Bottom of the lowest band, from local energies, in an orthorhombic lattice with space group Pmm2

A particle in the infinite continuum has H = −∇² + V, where

V = 2 C₁ + 1.5 C₂ − 2 C₃ − 1.5 C₄
C₁ = cos x
C₂ = cos z
C₃ = cos x cos y
C₄ = cos x sin z

The coordinates are the phases bᵢ·r of the cell's reciprocal basis, so ∇² = ∂x² + 1.5∂y² + 2∂z², with energies in units of ħ²b₁²/2m. Reciprocal vectors G = (h, j, l) have integer entries, and |G|² = h² + 1.5j² + 2l². Bound the least energy E₀, which is measured from V's mean.

Bounds are rounded outwards (lower ones down, upper ones up). Percentages come from the printed numbers.

Term by term V ≥ −(2×1 + 1.5×1 + 2×1 + 1.5×1) = −7, and subdividing the cell proves V ≥ v = −6.13. To improve on E₀ ≥ −6.13, write H = (∇ + ∇S)†·(∇ + ∇S) + ε, with S real and periodic. Here ε = V + ∇²S − |∇S|² is the local energy of exp(−S). The first term is nonnegative and annihilates exp(−S), so min ε ≤ E₀ ≤ max ε (Barta).

Build S from C₁, C₂, C₃ and C₄. Each symmetrized wave C below has −∇²C = tC, so its coefficient in ∇Cᵢ·∇Cⱼ is that in CᵢCⱼ times (tᵢ + tⱼ − t)/2.

wave | t | size at most
C₁ | 1 | 1
C₂ | 2 | 1
C₃ | 2.5 | 1
C₄ | 3 | 1
C₅ = cos y | 1.5 | 1
C₆ = sin z | 2 | 1
C₇ = cos x cos z | 3 | 1
C₈ = cos y sin z | 3.5 | 1
C₉ = cos 2x | 4 | 1
C₁₀ = cos x cos y cos z | 4.5 | 1
C₁₁ = cos 2x cos y | 5.5 | 1
C₁₂ = cos 2x sin z | 6 | 1
C₁₃ = cos 2y | 6 | 1
C₁₄ = cos 2x cos y sin z | 7.5 | 1
C₁₅ = cos 2z | 8 | 1
C₁₆ = cos x sin 2z | 9 | 1
C₁₇ = cos 2x cos 2y | 10 | 1
C₁₈ = cos 2x cos 2z | 12 | 1

C₁² = 1/2 + (1/2) C₉, so |∇C₁|² = 1/2 − (1/2) C₉
C₁C₂ = C₇, so ∇C₁·∇C₂ = 0
C₁C₃ = (1/2) C₅ + (1/2) C₁₁, so ∇C₁·∇C₃ = (1/2) C₅ − (1/2) C₁₁
C₁C₄ = (1/2) C₆ + (1/2) C₁₂, so ∇C₁·∇C₄ = (1/2) C₆ − (1/2) C₁₂
C₂² = 1/2 + (1/2) C₁₅, so |∇C₂|² = 1 − C₁₅
C₂C₃ = C₁₀, so ∇C₂·∇C₃ = 0
C₂C₄ = (1/2) C₁₆, so ∇C₂·∇C₄ = −C₁₆
C₃² = 1/4 + (1/4) C₉ + (1/4) C₁₃ + (1/4) C₁₇, so |∇C₃|² = 5/8 + (1/8) C₉ − (1/8) C₁₃ − (5/8) C₁₇
C₃C₄ = (1/2) C₈ + (1/2) C₁₄, so ∇C₃·∇C₄ = (1/2) C₈ − (1/2) C₁₄
C₄² = 1/4 + (1/4) C₉ − (1/4) C₁₅ − (1/4) C₁₈, so |∇C₄|² = 3/4 + (1/4) C₉ + (1/4) C₁₅ + (3/4) C₁₈

For S = s₁C₁ + s₂C₂ + s₃C₃ + s₄C₄, ε has mean −0.5 s₁² − s₂² − 0.625 s₃² − 0.75 s₄², and its terms include C₁ times 2 − s₁, C₂ times 1.5 − 2 s₂, C₃ times −2 − 2.5 s₃ and C₄ times −1.5 − 3 s₄.

The coefficients 2, 0.75, −0.8 and −0.5 would make ∇²S cancel V. Tuned for a term-by-term estimate, S = 0.25 C₂ − 0.5 C₃ − 0.5 C₄ gives
ε = −0.40625 + 2 C₁ + C₂ − 0.75 C₃ − 0.25 C₈ − 0.09375 C₉ + 0.03125 C₁₃ + 0.25 C₁₄ − 0.25 C₁₆ + 0.15625 C₁₇ − 0.1875 C₁₈.
The waves add up to at most 4.969 in size, so E₀ ≥ −5.38.

Tuned for the true minimum, S = 0.42 C₁ + 0.42 C₂ − 0.61 C₃ − 0.33 C₄ gives
ε = −0.5788375 + 1.58 C₁ + 0.66 C₂ − 0.475 C₃ − 0.51 C₄ + 0.2562 C₅ + 0.1386 C₆ − 0.2013 C₈ + 0.0144625 C₉ − 0.2562 C₁₁ − 0.1386 C₁₂ + 0.0465125 C₁₃ + 0.2013 C₁₄ + 0.149175 C₁₅ − 0.2772 C₁₆ + 0.2325625 C₁₇ − 0.081675 C₁₈.
At (π, π/2, π), ε ≈ −3.02, and subdivision proves −3.13 ≤ ε ≤ 2.9 everywhere.

Since min ε is concave in S, it can be maximized numerically, and then proved by subdivision. The listed waves join S in order of their terms' sizes in the last ε above. The shortfall is measured from the upper end of −2.4011 ≤ E₀ ≤ −2.4010, which Ritz's method and a Schur complement give in 642 fully symmetric functions (the ground state is positive, so it has that symmetry).

waves in S | rounded coefficients of C₁, C₂, C₃, C₄ | E₀ ≥ | relative shortfall | time
C₁, C₂, C₃ and C₄ | 0.41, 0.42, −0.61, −0.33 | −3.122 | 30% | 81 ms
+ C₅, C₁₆ | 0.80, 0.49, −0.20, −0.44 | −2.914 | 21% | 0.2 s
+ C₈, C₁₁, C₁₇ | 0.56, 0.49, −0.74, −0.41 | −2.863 | 19% | 0.3 s
+ C₆, C₁₂, C₁₄, C₁₅, C₁₈ | 0.83, 0.53, −0.73, −0.25 | −2.646 | 10% | 0.6 s
+ C₇, C₉, C₁₀, C₁₃ | 1.1, 0.49, −0.35, −0.34 | −2.541 | 5.8% | 1.4 s
+ 18 more from the previous row's ε | 1.3, 0.52, −0.45, −0.34 | −2.457 | 2.3% | 1.5 s

Add one wave to C₁, C₂, C₃ and C₄ and optimize again, for six of the 14 others. C₅ with a rounded coefficient of 0.42 gives E₀ ≥ −2.960 (removing 22% of the shortfall), C₈ with −0.090 gives −3.012 (15%), C₁₁ with −0.092 gives −2.997 (17%), C₁₄ with 0.070 gives −2.984 (19%), C₁₆ with −0.023 gives −3.092 (4.2%) and C₁₇ with 0.033 gives −2.961 (22%).

Second-order perturbation theory gives −2²×(1/2)/1 − 1.5²×(1/2)/2 − 2²×(1/4)/2.5 − 1.5²×(1/4)/3 ≈ −3.150, which is provably too low, by about 31% of |E₀|.